The order of levels in a quadratic-plus-quartic potential in three dimensions

(a) A particle in three dimensions has H = −∇² + V with V = r⁴ − 4r² (ħ²/2m = 1). Let E(n, ℓ) be the level with n radial nodes and angular momentum ℓ ≥ 0. Place E(1, 1) among the nodeless levels E(0, ℓ).
(b) As in (a), with V = 4r⁴ − 4r².

Bounds are rounded outwards (lower ones down, upper ones up). Percentages come from the rounded numbers as printed.

(a) Sector ℓ = 1. Writing ψ = rYf(r), with Y a spherical harmonic, makes f a radial function in 5 dimensions, with ∇²f = f″ + 4f′/r and weight r⁴. The harmonic potential V₀ = 9r²/4 has levels eₙ = (3/2)(4n + 5). Since
  V − V₀ + 49/5 = r⁴ − 25r²/4 + 49/5 = (r² − 25/8)² + 11/320 ≥ 0
min–max gives E(1, 1) ≥ 27/2 − 49/5 = 37/10.

Take φ = r e^(−r²) and the orthogonal χ = (r² − 7/4)φ. Matrix elements are taken as (g, Hh) = ∫(g′h′ + Vgh). Averaging over the normalized φ², ⟨rⁿ⁺²⟩/⟨rⁿ⟩ = (n + 7)/4, so ⟨1/r²⟩ = 4/5, ⟨r²⟩ = 7/4, ⟨r⁴⟩ = 63/16, ⟨r⁶⟩ = 693/64 and ⟨r⁸⟩ = 9009/256. Then
  (φ, Hφ) = ⟨r⁴ − 4 + 1/r²⟩ = 63/16 − 4 + 4/5 = 59/80
  (φ, Hχ) = ⟨r⁶ − 7r⁴/4 − 8r² + 10 − 7/(4r²)⟩ = 693/64 − 441/64 − 14 + 10 − 7/5 = −117/80
  (χ, Hχ) = ⟨r⁸ − 7r⁶/2 − 143r⁴/16 + 37r² − 91/4 + 49/(16r²)⟩ = 9009/256 − 4851/128 − 9009/256 + 259/4 − 91/4 + 49/20 = 4193/640
  ‖χ‖² = ⟨r⁴ − 7r²/2 + 49/16⟩ = 63/16 − 49/8 + 49/16 = 7/8
The Ritz values solve (E − 59/80)(E − 599/80) = 13689/5600, so E(0, 1) ≤ 329/80 − √((27/8)² + 13689/5600) < 0.40 and E(1, 1) ≤ 329/80 + √((27/8)² + 13689/5600) < 7.84.

Sector ℓ = 2, where ψ = r²f(r) times a harmonic and the weight is r⁶. Take f = φ = r^(3/2) e^(−r²), so that f′/φ = 3/(2r) − 2r. Averaging over the normalized φ², ⟨rⁿ⁺²⟩/⟨rⁿ⟩ = (n + 10)/4, so ⟨1/r²⟩ = 1/2, ⟨r²⟩ = 5/2 and ⟨r⁴⟩ = 15/2. Then
  kinetic = ⟨4r² − 6 + 9/(4r²)⟩ = 10 − 6 + 9/8 = 41/8
  potential = ⟨r⁴ − 4r²⟩ = 15/2 − 10 = −5/2
and E(0, 2) ≤ 41/8 − 5/2 = 21/8 < 2.63.

Sector ℓ = 4, where ψ = r⁴f(r) times a harmonic and the weight is r¹⁰. Here H ≥ inf U with U = V + div W − W² and div W = W′ + 10W/r. For W = 9r²/10 + 17/(80r),
  div W = 54r/5 + 153/(80r²) and W² = 81r⁴/100 + 153r/400 + 289/(6400r²)
  U = 19r⁴/100 − 4r² + 4167r/400 + 11951/(6400r²)
  r²(U − 333/40) = 19r⁶/100 − 4r⁴ + 4167r³/400 − 333r²/40 + 11951/6400 = (r − 2)²[(r − 1)²(19r²/100 + 57r/50 + 37/100) + 39r/400 + 3533/86200] + (1444/10775)(r − 785/608)² ≥ 0
so E(0, 4) ≥ 333/40 > 8.32.

So E(0, 2) < E(1, 1) < E(0, 4), with 3.70 ≤ E(1, 1) ≤ 7.84, a width of 57% of its numerical height above E(0, 1). These bounds don't place E(0, 3). Numerically (uncertified), E(1, 1) ≈ 7.552, E(0, 1) ≈ 0.322, E(0, 2) ≈ 2.554, E(0, 3) ≈ 5.278 and E(0, 4) ≈ 8.400.

(b) Sector ℓ = 1. Writing ψ = rYf(r), with Y a spherical harmonic, makes f a radial function in 5 dimensions, with ∇²f = f″ + 4f′/r and weight r⁴. The harmonic potential V₀ = 9r² has levels eₙ = 3(4n + 5). Since
  V − V₀ + 53/5 = 4r⁴ − 13r² + 53/5 = 4(r² − 13/8)² + 3/80 ≥ 0
min–max gives E(1, 1) ≥ 27 − 53/5 = 82/5.

Take φ = √r·e^(−7r²/4) and the orthogonal χ = (r² − 6/7)φ. Averaging over the normalized φ², ⟨rⁿ⁺²⟩/⟨rⁿ⟩ = (n + 6)/7, so ⟨1/r²⟩ = 7/4, ⟨r²⟩ = 6/7, ⟨r⁴⟩ = 48/49, ⟨r⁶⟩ = 480/343 and ⟨r⁸⟩ = 5760/2401. Then
  (φ, Hφ) = ⟨4r⁴ + 33r²/4 − 7/2 + 1/(4r²)⟩ = 192/49 + 99/14 − 7/2 + 7/16 = 6215/784
  (φ, Hχ) = ⟨4r⁶ + 135r⁴/28 − 123r²/7 + 17/4 − 3/(14r²)⟩ = 1920/343 + 1620/343 − 738/49 + 17/4 − 3/8 = −2375/2744
  (χ, Hχ) = ⟨4r⁸ + 39r⁶/28 − 2813r⁴/98 + 5941r²/196 − 33/7 + 9/(49r²)⟩ = 23040/2401 + 4680/2401 − 67512/2401 + 17823/686 − 33/7 + 9/28 = 48165/9604
  ‖χ‖² = ⟨r⁴ − 12r²/7 + 36/49⟩ = 48/49 − 72/49 + 36/49 = 12/49
The Ritz values solve (E − 6215/784)(E − 16055/784) = 5640625/1843968, so E(0, 1) ≤ 11135/784 − √((615/98)² + 5640625/1843968) < 7.69 and E(1, 1) ≤ 11135/784 + √((615/98)² + 5640625/1843968) < 20.72.

Sector ℓ = 2, where ψ = r²f(r) times a harmonic and the weight is r⁶. The state f = e^(−ar²/2) has ⟨rⁿ⁺²⟩/⟨rⁿ⟩ = (n + 7)/(2a), and kinetic energy 7a/2. So ⟨H⟩ = 7a/2 + 63/a² − 14/a, which has a minimum near a = 2.90, and a = 3 gives E(0, 2) ≤ 21/2 + 7 − 14/3 = 77/6 < 12.84.

Sector ℓ = 4, where ψ = r⁴f(r) times a harmonic and the weight is r¹⁰. Here H ≥ inf U with U = V + div W − W² and div W = W′ + 10W/r. For W = 3r,
  div W = 33 and W² = 9r²
  U = 4r⁴ − 13r² + 33
  U − 112/5 = 4r⁴ − 13r² + 53/5 = 4(r² − 13/8)² + 3/80 ≥ 0
so E(0, 4) ≥ 112/5 = 22.4.

So E(0, 2) < E(1, 1) < E(0, 4), with 16.40 ≤ E(1, 1) ≤ 20.72, a width of 34% of its numerical height above E(0, 1). These bounds don't place E(0, 3). Numerically (uncertified), E(1, 1) ≈ 20.492, E(0, 1) ≈ 7.626, E(0, 2) ≈ 12.594, E(0, 3) ≈ 18.207 and E(0, 4) ≈ 24.358.